The transverse-field Ising model on a 7-site fragment of the face-centred cubic lattice, at Γ = 2

With Pauli matrices on 7 sites, H = C − Γ Σ Xᵢ and C = Σ J ZᵢZⱼ over 9 bonds:
J = 2 on 2–3, 2–4, 3–6, 4–7
J = 1 on 1–5, 2–6, 2–7, 3–5, 4–5
Bound the lowest energy E₀.

Bounds are rounded outwards (lower ones down, upper ones up), and the values g(b) are rounded down before they are summed. Errors come from the printed bounds.

C is least, −9, in 2 configurations, such as {1,3,4} down, which frustrates 2–6, 2–7. So −9 − 7×2 = −23 ≤ E₀ ≤ −14, the energy with every X = 1. Give each site half of its bonds' energy, of size at most ½Σ|J|. Xᵢ anticommutes with that, so E₀ ≥ −√(2² + 0.5²) − 3×√(2² + 1.5²) − 2×√(2² + 2.5²) − √(2² + 3²) ≥ −19.571. That ignores frustration. Sharing out only 0.95C, and bounding the rest by C's minimum, E₀ ≥ −0.05×9 − √(2² + 0.475²) − 3×√(2² + 1.425²) − 2×√(2² + 2.375²) − √(2² + 2.85²) ≥ −19.565.

No off-diagonal element is positive, so E₀ ≥ min Hψ/ψ over configurations, for any ψ > 0 (Barta). Take ψ = r^(C/2) with r = 0.82. If flipping site i raises C by 2bᵢ, then Hψ/ψ = Σ g(bᵢ) with g(b) = −b/2 − 2×0.82ᵇ, which is at least −3.609 at b = 6, −3.242 at 5, −2.905 at 4, −2.603 at 3, −2.345 at 2, −2.14 at 1, −2 at 0, −1.94 at −1, −1.975 at −2, −2.128 at −3, −2.424 at −4, −2.895 at −5, −3.579 at −6. The worst configuration at each value of C:
C | configurations | down spins of the worst | Hψ/ψ
−9 | 2 | {1,3,4} | 2g(5) + g(3) + g(2) + 3g(1) ≥ −17.852
−7 | 6 | {3,4} | 2g(5) + g(2) + 3g(1) + g(−1) ≥ −17.189
−5 | 18 | {2,5} | g(6) + g(3) + 3g(1) + 2g(−1) ≥ −16.512
−3 | 26 | {1,3,4,5} | 2g(3) + g(2) + 2g(1) + g(−1) + g(−3) ≥ −15.899
−1 | 16 | {2,6} | g(4) + g(3) + g(1) + 3g(−1) + g(−3) ≥ −15.596
1 | 16 | {1,3} | g(5) + 3g(1) + g(−2) + g(−3) + g(−5) ≥ −16.66
3 | 20 | {3} | g(5) + g(1) + 2g(−1) + g(−2) + g(−3) + g(−5) ≥ −16.26
5 | 12 | {1,6} | g(3) + g(1) + 2g(−1) + g(−3) + g(−4) + g(−5) ≥ −16.07
7 | 6 | {5} | g(3) + g(1) + 4g(−3) + g(−6) ≥ −16.834
9 | 2 | {1,5} | g(1) + g(−1) + 4g(−3) + g(−6) ≥ −16.171
11 | 2 | {1} | g(1) + g(−1) + 2g(−3) + 2g(−5) + g(−6) ≥ −17.705
13 | 2 | {} | g(−1) + 3g(−3) + 2g(−5) + g(−6) ≥ −17.693
So Barta's bound is E₀ ≥ −17.852.

The eigenvector certifies −16.16663 ≤ E₀ ≤ −16.16662. It has mean X ≈ 0.86, and weight ≈ 0.13 on the 2 minima of C. Optimized Barta and Rayleigh bounds, with sizes counted after symmetry, and errors from that upper end relative to the 2.16662 that it gains below −14:
  log ψ ∝ C (1 parameter): −17.831 (77%) and −16.064 (4.7%)
  a weight per bond (5 parameters): −16.902 (34%) and −16.121 (2.1%)
  + ZᵢZⱼ at distance 2 (11 parameters): −16.354 (8.6%) and −16.1640 (0.12%)
  + all ZᵢZⱼ (13 parameters): −16.301 (6.2%) and −16.1651 (0.070%)
  + any function of each bᵢ (18 parameters): −16.221 (2.5%) and −16.16608 (0.025%)
Minimizing ⟨H⟩ subject only to ⟨O†O⟩ ≥ 0 needs no enumeration. It gives −16.370 (9.4%; 44 moments) with O spanned by 1 and single Paulis, −16.370 (9.4%; 77 moments) with bond ZZ too and −16.1682 (0.073%; 355 moments, 0.1 s) with all bond strings.

The two simple lower bounds at other fields, each retuned, with wC shared out among the sites and the rest bounded by C's minimum:
Γ | w | anticommutation ≥ | r | Barta ≥ | E₀ ≤
0.25 | 0.1 | −10.33 | 0.561 | −9.58 | −9.13
1 | 0.45 | −14.29 | 0.73 | −12.53 | −10.98
3 | 1 | −25.16 | 0.8653 | −23.89 | −22.50
10 | 1 | −71.41 | 0.9528 | −71.02 | −70.49